The dipole moment μ_z of AlI from energy bounds alone

AlI has a bond of 2.58 Å, with z pointing from Al to I. Ĥ is the Coulomb Hamiltonian of 10 electrons (28 more are frozen) in 8 orbitals: 7σ² 8σ² 4π⁴ 9σ² of Hartree–Fock (RHF) in def2-TZVP (whose core potential replaces a further 28 electrons, not counted in the labels), and the span of their 3 most occupied MP2 natural virtuals. Its rounded integrals define a finite-basis problem, not the continuum one. Energies are in mEh, with totals counted from E(RHF) = −538.638 Eh. The Fock levels are 7σ −872, 8σ −478, 4π −369, 9σ −319, 5π 181 and 10σ 283. Percentages are uncertified weights of vectors in excitations i → a of the RHF determinant (only the largest are listed).

ψ is the lowest of 328 ¹A₁ states (in C₂v), and A is the dipole moment μ_z, Σqz over all charges q, about the centre of nuclear charge (in D). Operators are projected on these states. Enclose ⟨A⟩ in ψ from the concavity of the lowest energy of Ĥ + λA, using a sharp floor under the second level and these trial states, found anew at each λ in fixed orbitals: configuration interaction truncated by excitation rank. Bounds are rounded outwards. Widths are taken from the printed bounds; other table entries, intermediate steps and diagnostics use unrounded values.

As exceptions, the worked example's bounds on ⟨A⟩, its δ, each λ* and ratios quoted in the text come from the printed numbers. The Ritz bound U is rounded up, and Temple's L down.

Shell by shell, RHF gives −12.754 (frozen electrons) − 2×1.692 (7σ) + 2×2.684 (8σ) − 4×1.768 (4π) + 2×7.823 (9σ) ≈ −2.2. A's spectrum lies between A₋ = −30.3 and A₊ = 42.7. With ψ as a trial state, the lowest ¹A₁ level of Ĥ + λ(A + 2.2) obeys E₀(λ) ≤ E₀(0) + λ(⟨A⟩ + 2.2). So ⟨A⟩ is enclosed by a Ritz bound U ≥ E₀(0) and Temple's L = E − σ²/(β − E) ≤ E₀(±λ), where E and σ are a trial state's mean energy and spread. β is the second level (at λ = 0, 96% 4π → 5π) rounded down, and is proved by an untimed Cholesky factorization after lifting the lowest state. λ is in mEh per D.

CISDT (127 functions) has U = −35.46. At λ = 5, L = −37.174 − 34.410²/(284 + 37.174) ≈ −40.87, so ⟨A⟩ ≥ −2.2 + (−40.87 + 35.46)/5 ≈ −3.3. At λ = −5, L = −40.829 − 43.859²/(246 + 40.829) ≈ −47.54, so ⟨A⟩ ≤ −2.2 + (−35.46 + 47.54)/5 ≈ 0.3.
λ | E | σ | β | L | ⟨A⟩
−20 | −98.19 | 41.9 | 144 | −105.45 | ≤ 1.3
−10 | −53.10 | 45.8 | 218 | −60.85 | ≤ 0.4
−5 | −40.83 | 43.9 | 246 | −47.54 | ≤ 0.3
−2 | −36.78 | 41.6 | 260 | −42.61 | ≤ 1.4
−1 | −35.98 | 40.7 | 265 | −41.49 | ≤ 3.9
0 | −35.47 | 39.7 | 268 | −40.67 | –
1 | −35.24 | 38.7 | 272 | −40.12 | ≥ −6.9
2 | −35.29 | 37.7 | 275 | −39.87 | ≥ −4.5
5 | −37.17 | 34.4 | 284 | −40.87 | ≥ −3.3
10 | −46.24 | 29.5 | 292 | −48.82 | ≥ −3.6
20 | −88.24 | 29.0 | 235 | −90.84 | ≥ −5.0

Summed over excited states, the uncertified curvature −E₀″(0) is χ = 2×6.61²/440 (59% 9σ → 10σ) + 2×1.83²/565 (73% 9σ² → 5π²) + 2×4.24²/576 (58% 8σ → 10σ) + … ≈ 0.281. If the uncertainty δ = U − L(0) = 5.21 and χ stayed constant, ±λ would give a width of 2δ/λ + χλ, which is least, 3.4, at λ* = √(10.42/0.281) ≈ 6.1. Of the actual 3.6, rounding aside, about 50% comes from the errors of L, 40% from curvature and the rest from the error of U. Upper bounds E cannot replace L: doing so at λ = ±0.2 would claim [−1.855, −1.799], and miss the true −1.786.

For each trial space, trying round λ in a range set by λ*, the excitation gap and A's spread, and with the width in units of 0.408, the distance from RHF's −2.194 to the uncertified true −1.786:
trial | dimension | ms each | δ | λ* | best λ tried | lower | upper | width
RHF | 1 | <0.1 | 150 | 33 | 20, −10 | −19 | 20 | 96
CISD | 44 | 0.3 | 10 | 8.4 | ±10 | −4.9 | 0.9 | 14
CISDT | 127 | 0.6 | 5.2 | 6.1 | ±5 | −3.3 | 0.3 | 8.8
CISDTQ | 251 | 3 | 0.36 | 1.6 | ±2 | −2.27 | −1.34 | 2.3
CISDTQ5 | 309 | 4 | 0.022 | 0.40 | ±0.5 | −1.90 | −1.66 | 0.59

From CISDT to CISDTQ5, δ shrinks 240-fold and the width 15-fold. The RHF value, −2.194, is first excluded by CISDTQ5, and that proves that correlation in this space raises ⟨A⟩ by 0.29 to 0.54 D. ⟨A⟩ is negative, as CISDTQ is the first to prove, so that the I end is the negative one. Of the uncertified shift, 0.408, changes of occupation (chiefly 8σ −0.023, 4π −0.032, 9σ −0.015, 5π +0.045 and 10σ +0.027) supply 0.102. The other 0.306 is off-diagonal, A_pq times the density matrix, with its largest terms from 4π–5π (4×3.13×0.0213 ≈ 0.27), 8σ–9σ (2×6.24×0.00850 ≈ 0.11) and 9σ–10σ (2×4.78×(−0.00809) ≈ −0.077).

Varying Al–I, with new orbitals but λ kept near its best value above, CISDTQ5 gives:
Al–I | RHF value | β − U | δ | λ | lower | upper
2.20 Å | 0.58 | 321 | 0.031 | ±0.5 | 0.74 | 0.98
2.58 Å | −2.19 | 304 | 0.022 | ±0.5 | −1.90 | −1.66
3.00 Å | −5.48 | 306 | 0.014 | ±0.2 | −5.04 | −4.81
3.50 Å | −9.28 | 268 | 0.015 | ±0.2 | −8.65 | −8.40
4.10 Å | −13.57 | 223 | 0.024 | ±0.2 | −12.80 | −12.43

So ⟨A⟩ falls at each step from 2.20 Å to 4.10 Å, and it has opposite signs at 2.20 Å and 2.58 Å.